The vertical singlet–triplet gap of SiCl₂, by partitioning

SiCl₂ lies in the yz plane, with z pointing from Si along the bisector of its two equal bonds. It has Si–Cl = 2.11 Å and ∠ClSiCl = 102°. Ĥ is the Coulomb Hamiltonian of 14 electrons (34 more are frozen) in 10 orbitals: 9a₁² 7b₂² 10a₁² 3b₁² 2a₂² 8b₂² 11a₁² of Hartree–Fock (RHF) in cc-pVDZ, and the 3 virtual combinations closest to the STO-3G space. Its rounded integrals define a finite-basis problem, not the continuum one. Energies are in mEh, with totals counted from E(RHF) = −1208.007 Eh. The Fock levels are 9a₁ −674 (55% on Cl), 7b₂ −547 (82% on Cl), 10a₁ −514 (88% on Cl), 3b₁ −502 (90% on Cl), 2a₂ −471 (100% on Cl), 8b₂ −457 (100% on Cl), 11a₁ −380 (62% on Si), 4b₁ 90 (90% on Si), 12a₁ 266 (70% on Si) and 9b₂ 268 (77% on Si). Percentages are uncertified weights of orbitals on sets of like atoms and, below, of vectors in excitations i → a of the RHF determinant (only the largest are listed). The active orbitals are then relaxed to minimize the mean energy of the two states below (CASSCF), and keep their names.

Bound G = E(triplet) − E(singlet) between the lowest states of each spin in these orbitals (labels in C₂v), from growing sets of perturbatively selected configurations. Bounds are rounded outwards. Widths are taken from the printed bounds; other table entries, intermediate steps and diagnostics use unrounded values.

As an exception, the bounds on G come from the printed bounds on the two energies. The Ritz bound U is rounded up.

Each set starts from the heaviest configuration in its spin's lowest state, as found by an untimed diagonalization. The kept configurations give a Ritz bound U, with residual r. Replacing Ĥ's block among the others by anything smaller gives a lower bound, as a small Schur complement. Two choices are a flat floor q, and a scaled diagonal U + κ(D − U), with D each configuration's mean energy. The best q and κ are found from that whole block, and proved by Cholesky factorizations. For small r, the scaled bound is usually about U − e₂/κ, where e₂ = Σr²/(D − U) is the second-order correction.

The singlet (1294 ¹A₁ states) starts from RHF's occupations. Its largest second-order terms are 7.13 (11a₁² → 4b₁²), 4.29 (9a₁ 7b₂ → 12a₁ 9b₂) and 3.59 (9a₁ 11a₁ → 4b₁²). With a residual norm of 215.44 and q = 237, the flat bound is 119.46 − √(117.54² + 215.44²) ≈ −126.0.
kept | ms | U | ‖r‖ | q | flat bound | e₂ | κ | scaled bound | state that limits κ
1 | 570 | 2.0 | 215 | 237 | −126.0 | 47.6 | 0.50 | −77.7 | 51% 3b₁ → 4b₁
7 | 490 | −15.8 | 184 | 244 | −114.9 | 29.6 | 0.52 | −68.8 | 43% 3b₁ → 4b₁
24 | 450 | −33.5 | 110 | 272 | −70.5 | 10.2 | 0.55 | −51.8 | 28% 2a₂² → 4b₁²
86 | 430 | −42.4 | 55.4 | 462 | −50.5 | 1.76 | 0.61 | −45.8 | 26% 8b₂² 11a₁ → 4b₁² 12a₁
239 | 450 | −43.73 | 25.4 | 625 | −44.80 | 0.309 | 0.61 | −44.28 | 25% 8b₂² → 4b₁²
583 | 820 | −44.037 | 7.02 | 769 | −44.107 | 0.0197 | 0.70 | −44.069 | 16% 10a₁ 3b₁ 2a₂ 8b₂ → 4b₁² 12a₁²
With 239 kept, the scaled bound is 0.22 under the uncertified −44.057, and the flat one 0.74. Plain U − e₂ is no bound: with 24 kept it gives −43.7, above that −44.057.

The triplet (1748 ³B₁ states) starts from 11a₁ → 4b₁. Its largest second-order terms are 9.08 (9a₁ → 4b₁), 5.53 (10a₁ → 4b₁) and 4.45 (9a₁ 7b₂ 11a₁ → 4b₁ 12a₁ 9b₂). With a residual norm of 215.09 and q = 227, the flat bound is 155.99 − √(71.01² + 215.09²) ≈ −70.6.
kept | ms | U | ‖r‖ | q | flat bound | e₂ | κ | scaled bound | state that limits κ
1 | 1100 | 85.0 | 215 | 227 | −70.6 | 54.8 | 0.45 | −7.2 | 68% 10a₁ → 4b₁
13 | 1100 | 64.8 | 179 | 400 | −18.7 | 27.6 | 0.53 | 13.7 | 32% 2a₂ 8b₂ → 4b₁²
28 | 1000 | 52.4 | 130 | 400 | 5.2 | 14.2 | 0.54 | 25.2 | 32% 2a₂ 8b₂ → 4b₁²
106 | 970 | 41.2 | 73.9 | 412 | 22.5 | 3.63 | 0.60 | 34.6 | 34% 10a₁ 3b₁ → 4b₁²
309 | 1000 | 37.88 | 27.1 | 421 | 35.47 | 0.372 | 0.65 | 37.26 | 13% 2a₂ 8b₂² → 4b₁² 9b₂
788 | 2000 | 37.524 | 6.56 | 880 | 37.466 | 0.0178 | 0.71 | 37.495 | 20% 2a₂ 8b₂² 11a₁ → 4b₁² 12a₁ 9b₂
With 309 kept, the scaled bound is 0.24 under the uncertified 37.505, and the flat one 2.0. Plain U − e₂ is no bound: with 28 kept it gives 38.2, above that 37.505. Ignoring the signs outside the kept 309, as Gershgorin's discs do, would cut κ from 0.65 to −0.47.

Factorizations show that no other symmetry of either spin in this space falls below its bound. Row by row, with the better lower bound, G lies in [−9.2, 162.7], [29.5, 133.6], [58.7, 104.2], [77.0, 87.0], [80.99, 82.16] and [81.532, 81.593]. The last is [2.2185, 2.2203] eV, with a width of 0.075% of the uncertified |G| = 81.56 mEh. In this space the singlet is lower, as row 2 is the first to show.

Varying ∠ClSiCl, with new orbitals and about 45% kept:
∠ClSiCl | singlet | energy | triplet | energy | G
90° | ¹A₁, 94% RHF's occupations | [−37.086, −37.057] | ³B₁, 92% 11a₁ → 4b₁ | [53.499, 53.528] | [90.556, 90.614]
102° | ¹A₁, 94% RHF's occupations | [−44.069, −44.037] | ³B₁, 93% 11a₁ → 4b₁ | [37.495, 37.524] | [81.532, 81.593]
110° | ¹A₁, 94% RHF's occupations | [−41.821, −41.789] | ³B₁, 94% 11a₁ → 4b₁ | [33.082, 33.110] | [74.871, 74.931]
130° | ¹A₁, 93% RHF's occupations | [−21.651, −21.608] | ³B₁, 94% 11a₁ → 4b₁ | [34.879, 34.908] | [56.487, 56.559]
150° | ¹A₁, 91% RHF's occupations | [9.228, 9.283] | ³B₁, 94% 11a₁ → 4b₁ | [48.216, 48.254] | [38.933, 39.026]
170° | ¹A₁, 88% RHF's occupations | [31.873, 31.923] | ³B₁, 93% 11a₁ → 4b₁ | [67.448, 67.493] | [35.525, 35.620]

So G falls at each step from 90° to 170°.